Local energies of the spin-1 Ising–Heisenberg comb with single-ion anisotropy

Each cell n ∈ ℤ has spins aₙ and bₙ of length 1 (ħ = 1), and

H = Σₙ [aₙ·aₙ₊₁ + 2 aᶻₙbᶻₙ + 0.25 [(aᶻₙ)² + (bᶻₙ)²]].

Bound the ground-state energy per cell, e, by Barta's inequality with Jastrow functions.

Bounds are rounded outwards (lower ones down, upper ones and ⟨H⟩ up), but values after ≈ are rounded to the nearest. Gaps come from the printed bounds.

Turning a₁, a₃, … by π about z leaves no positive off-diagonal element. The ground state is then nonnegative, so for any ψ > 0, e is an average of the local energy Hψ/ψ per cell over configurations, and at least its minimum. For spins of length s and z component m, put ψ = φ Π √binomial(2s, s + m). A step from m to m ± 1 then contributes s ∓ m in place of a square root. A pattern lists the sites in the order a₁, b₁, a₂, … and repeats. In patterns, +, 0 and − are m = 1, 0 and −1.

For φ = 1 the local energy is 3.5 on ++, 1.25 on +0, −0.5 on +−, −0.75 on 0+, −3.625 on +0−+, −2.75 on +0−0 and −4.5 on +−−+, and a search of all patterns finds nothing lower than −4.5.

For φ = Πₙ u^((aᶻₙ)²), lowering aᶻₙ and raising aᶻₙ₊₁ multiplies φ by u^(−2aᶻₙ + 2aᶻₙ₊₁ + 2) (with the values before the move).

pattern | local energy | at u = 5/3
++ | 3.5 | 3.5000
+0 | 1.25 | 1.2500
+− | −0.5 | −0.5000
0+ | 0.25 − u² | −2.5278
00 | −u² | −2.7778
+−−+ | −2.5 − 2u⁻² | −3.2200
0+00 | 0.125 − u² | −2.6528

Each piece of the local energy depends on at most three consecutive spins, so a configuration is a path through overlapping words, and the lowest is a cycle. The table shows a few, including the lowest from a search of them all, the pattern +−−+, so e ≥ −3.22.

For φ = Πₙ u^((aᶻₙ)²) v^(aᶻₙbᶻₙ) w^(bᶻₙaᶻₙ₊₁), lowering aᶻₙ and raising aᶻₙ₊₁ multiplies φ by u^(−2aᶻₙ + 2aᶻₙ₊₁ + 2) v^(−bᶻₙ + bᶻₙ₊₁) w^(−bᶻₙ₋₁ + bᶻₙ).

pattern | local energy | at u = 4/3, v = 3/4, w = 4/3
++ | 3.5 | 3.5000
+0 | 1.25 | 1.2500
+− | −0.5 | −0.5000
0+ | 0.25 − u² | −1.5278
++−− | 1.5 − 2u⁻²v⁻²w² | −2.0556
+0−+ | −1.625 − 2u⁻²vw⁻¹ | −2.2578
+−−+ | −2.5 − 2u⁻²v²w⁻² | −2.8560
0+0− | 0.25 − 0.5(u²v⁻²w² + u²v²w⁻²) | −2.8406

With words of five spins, the search finds no cycle below the pattern +−−+, so e ≥ −5849/2048 ≈ −2.8560.

For φ = Πₙ u^(aᶻₙbᶻₙ) v^(aᶻₙaᶻₙ₊₁) w^(bᶻₙaᶻₙ₊₁), lowering aᶻₙ and raising aᶻₙ₊₁ multiplies φ by u^(−bᶻₙ + bᶻₙ₊₁) v^(−aᶻₙ₋₁ + aᶻₙ − aᶻₙ₊₁ + aᶻₙ₊₂ − 1) w^(−bᶻₙ₋₁ + bᶻₙ).

pattern | local energy | at u = 2/3, v = 2/3, w = 5/4
++ | 3.5 | 3.5000
+0 | 1.25 | 1.2500
+− | −0.5 | −0.5000
0+ | 0.25 − v⁻¹ | −1.2500
+−−+ | −2.5 − 2u²v³w⁻² | −2.6686
0+0− | 0.25 − 0.5(u⁻²v⁻¹w² + u²v⁻¹w⁻²) | −2.6001
+++−−+−− | 0.5 − 0.5(u⁻²v⁻¹w² + u²v⁻¹w⁻²) | −2.3501
+−−+0−0+ | −0.875 − 0.125u⁻²v⁻³w² − 1.125u²vw⁻² | −2.5715

With words of seven spins, the search finds no cycle below the pattern +−−+, so e ≥ −2.6686.

A matrix-product state of bond dimension 32 gives e ≤ −2.6536. Each row below optimizes one factor for every product of z components of its type and of even degree. Distances count places in the order above. The factors printed above were simplified, so a row of the same type can do better. A gap is the distance to −2.6536 as a fraction of that bound's depth below the infinite-temperature energy of 1/3.

products | factors | e ≥ | gap | some lowest patterns | ⟨H⟩ in ψ | time
one site | 2 | −3.138 | 16% | 00, +−−+ | −0.418 | 0.01 s
pairs, distance ≤ 1 | 4 | −2.849 | 6.5% | ++−−, +−−+, 0+0− | −1.008 | 0.01 s
pairs, distance ≤ 2 | 6 | −2.6582 | 0.15% | +−−+, 0+0−, +++−−+−− | −1.489 | 0.03 s
pairs, distance ≤ 3 | 8 | −2.6582 | 0.15% | +−−+, 0+0−, +++−−+−− | −1.462 | 0.2 s
degree ≤ 4, distance ≤ 1 | 6 | −2.849 | 6.5% | ++−−, +−−+, 0+0− | −1.048 | 0.01 s
degree ≤ 4, distance ≤ 2 | 16 | −2.6579 | 0.14% | +−−+, 0+0−, ++0−−+0− | −1.395 | 0.08 s

So local energies and that state give −2.6579 ≤ e ≤ −2.6536. The lower bound comes from the optimized factors of the row “degree ≤ 4, distance ≤ 2”, by a separate certificate that is not printed. For comparison, locally translation-invariant density matrices on six spins give e ≥ −2.6578 (1 s). Altogether, with those density matrices, −2.6578 ≤ e ≤ −2.6536.